Bound states of a waveguide junction with three leads

← A · B · C · D · ↑ ·
· E F G H I J K L M →
N O · P Q · · R S · ·
· T · U · · · V · · ·

A to V are unit squares. Each arrow continues its row or column to infinity. With hard walls, bound the eigenvalues λₙ of −∇² below the continuum.

Bounds are rounded outwards (lower ones down, upper ones up). Gaps and binding energies come from the printed numbers.

The leads are 1 wide, so the continuum's edge is π² = 9.869604. Hersch's method gives each shared border its own number p, and adds p∫ψ² over that border to the energy on one side and −p∫ψ² on the other, which changes nothing in total. Each piece then separates into intervals with these Robin coefficients at their ends (∞ at walls), and λ₁ is at least the lowest piece's level. The table gives each interval's two coefficients and its ground state, with rounded constants and coordinates measured within the piece, and adds up the exact levels, each rounded down.

piece | x ends: ground state | y ends: ground state | level ≥
A | (2.5, ∞): sin(2.38(1−x)) | (−1.6, ∞): sinh(1.43(1−y)) | 5.66 − 2.04 = 3.62
B | (∞, ∞): sin(πx) | (−2.5, ∞): sinh(2.46(1−y)) | 9.86 − 6.08 = 3.78
C | (∞, ∞): sin(πx) | (−2.5, ∞): sinh(2.46(1−y)) | 9.86 − 6.08 = 3.78
D | (∞, ∞): sin(πx) | (−2.5, ∞): sinh(2.46(1−y)) | 9.86 − 6.08 = 3.78
E | (∞, −0.6): sin(1.05x) | (1.5, 1.6): cos(1.56y − 0.77) | 1.10 + 2.44 = 3.54
F | (0.6, −2.4): cosh(2.42x + 0.25) | (∞, ∞): sin(πy) | −5.88 + 9.86 = 3.98
G | (2.4, 0.4): sin(1.35x + 0.51) | (0.3, 2.5): sin(1.31(1−y) + 0.48) | 1.81 + 1.72 = 3.53
H | (−0.4, 1.4): sin(0.573(1−x) + 0.39) | (0.4, ∞): sin(1.79(1−y)) | 0.32 + 3.20 = 3.52
I | (−1.4, 1): cosh(1.43(1−x) + 0.87) | (∞, 2.5): sin(2.38y) | −2.05 + 5.66 = 3.61
J | (−1, −2.4): cosh(2.48x − 0.43) | (∞, ∞): sin(πy) | −6.16 + 9.86 = 3.70
K | (2.4, 0.4): sin(1.35x + 0.51) | (0.3, 2.5): sin(1.31(1−y) + 0.48) | 1.81 + 1.72 = 3.53
L | (−0.4, 1.5): sin(0.603(1−x) + 0.38) | (0.4, ∞): sin(1.79(1−y)) | 0.36 + 3.20 = 3.56
M | (−1.5, 2.5): sinh(1.46(1−x) + 0.67) | (∞, 2.5): sin(2.38y) | −2.13 + 5.66 = 3.53
N | (∞, −2.5): sinh(2.46x) | (∞, ∞): sin(πy) | −6.08 + 9.86 = 3.78
O | (2.5, ∞): sin(2.38(1−x)) | (2.5, −1.5): sinh(1.46y + 0.67) | 5.66 − 2.13 = 3.53
P | (∞, 0.2): sin(1.69x) | (2.5, −0.3): sin(0.903y + 0.35) | 2.85 + 0.81 = 3.66
Q | (−0.2, ∞): sin(1.43(1−x)) | (∞, −0.4): sin(1.26y) | 2.05 + 1.59 = 3.64
R | (∞, 0.2): sin(1.69x) | (2.5, −0.3): sin(0.903y + 0.35) | 2.85 + 0.81 = 3.66
S | (−0.2, ∞): sin(1.43(1−x)) | (∞, −0.4): sin(1.26y) | 2.05 + 1.59 = 3.64
T | (∞, ∞): sin(πx) | (∞, −2.5): sinh(2.46y) | 9.86 − 6.08 = 3.78
U | (∞, ∞): sin(πx) | (∞, −2.5): sinh(2.46y) | 9.86 − 6.08 = 3.78
V | (∞, ∞): sin(πx) | (∞, −2.5): sinh(2.46y) | 9.86 − 6.08 = 3.78

The leads at A and M, with p = −2.5, have π² − 2.5² ≥ 3.61. So λ₁ ≥ 3.52.

Cutting off a lead 1.5 widths down with a Robin wall of coefficient κ leaves a tail that costs at least its threshold minus κ². So λₙ is at least the smaller of that and the cut region's n-th level, which finite elements bound by Lehmann–Goerisch. The same functions, with tails that decay at the rate κ, give upper bounds. Binding is the edge minus the upper bound.

n | κ | lower | upper | binding/edge | gap/binding
1 | 2.42 | 4.00848 | 4.00852 | 59.4% | 0.00068%
2 | 2.419 | 4.01501 | 4.01506 | 59.3% | 0.00085%
3 | 1.653 | 7.13427 | 7.13441 | 27.7% | 0.0051%
4 | 1.491 | 7.64552 | 7.64568 | 22.5% | 0.0072%
5 | 1.43 | 7.82249 | 7.82267 | 20.7% | 0.0088%
6 | 1.188 | 8.45717 | 8.45741 | 14.3% | 0.017%
7 | 1.117 | 8.62100 | 8.62127 | 12.6% | 0.022%
8 | 0.9489 | 8.96839 | 8.96883 | 9.13% | 0.049%
9 | 0.03477 | 9.86825 | 9.86838 | 0.012% | 11%

Neumann cuts at the arrows' tails leave level 10 at or above 10.11, so exactly nine levels lie below the edge. The maps give the trial probabilities in percent (uncertified), with the sign of ψ, or ± where both signs matter.

n = 1, with under 1% in the leads:
 · <1  ·  1  · <1  · <1  ·  ·
 · <1  1 17 12  1  1 16 11 <1
<1 <1  · 11  9  ·  · 11  9  ·
 · <1  · <1  ·  ·  · <1  ·  ·

n = 2, with under 1% in the leads:
  ·  <1   ·  −1   ·  <1   ·  +1   ·   ·
  ·  <1  −1 −16 −11  <1  +1 +17 +12  <1
 <1  <1   · −11  −9   ·   · +11  +9   ·
  ·  <1   ·  <1   ·   ·   ·  <1   ·   ·

n = 3, with 1% in the leads:
  ·  +9   ·  <1   ·  <1   ·  <1   ·   ·
  · +41  +9  +1  −1  −1  <1  <1  <1  <1
 +5 +29   ·  <1  −1   ·   ·  <1  <1   ·
  ·  +2   ·  <1   ·   ·   ·  <1   ·   ·

n = 4, with 12% in the leads:
  ·  <1   ·  <1   ·  −3   ·  −1   ·   ·
  ·  <1  <1  +2  −4 −17  −7 −10 +10 +29
 <1  −1   ·  +1  <1   ·   ·  −1  +2   ·
  ·  <1   ·  <1   ·   ·   ·  <1   ·   ·

n = 5, with 10% in the leads:
  ·  <1   ·  −1   ·  +6   ·  <1   ·   ·
  ·  <1  −1  −6 +10 +30  +3  −1  +5 +21
 <1  +1   ·  −2  +1   ·   ·  −2  <1   ·
  ·  <1   ·  <1   ·   ·   ·  <1   ·   ·

n = 6, with 2% in the leads:
  ·  <1   ·  +5   ·  <1   ·  +3   ·   ·
  ·  <1  +6 +22  ±2  +1  +5 +13  ±1  +3
 −1  −4   ·  −7  −9   ·   ·  −7  −6   ·
  ·  −1   ·  −1   ·   ·   ·  −1   ·   ·

n = 7, with 1% in the leads (rounding makes the sum 98%):
  ·  <1   ·  −2   ·  −2   ·  +5   ·   ·
  ·  <1  −2  −9  −2  −7  +3 +21  ±1  +2
 +1  +3   · +10  +5   ·   ·  −9  −9   ·
  ·  <1   ·  +2   ·   ·   ·  −2   ·   ·

n = 8, with 12% in the leads:
  · −24   ·  +1   ·  <1   ·  <1   ·   ·
  · −13  ±2  +3  <1  <1  <1  <1  <1  <1
 +8 +28   ·  −2  −1   ·   ·  <1  <1   ·
  ·  +6   ·  <1   ·   ·   ·  <1   ·   ·

n = 9, with 73% in the leads:
 · <1  · <1  · <1  · <1  ·  ·
 · <1 <1 <1 −1 <1 +1 ±1 −8 ±2
<1 <1  · +1 <1  ·  · +9 ±1  ·
 · <1  · <1  ·  ·  · +3  ·  ·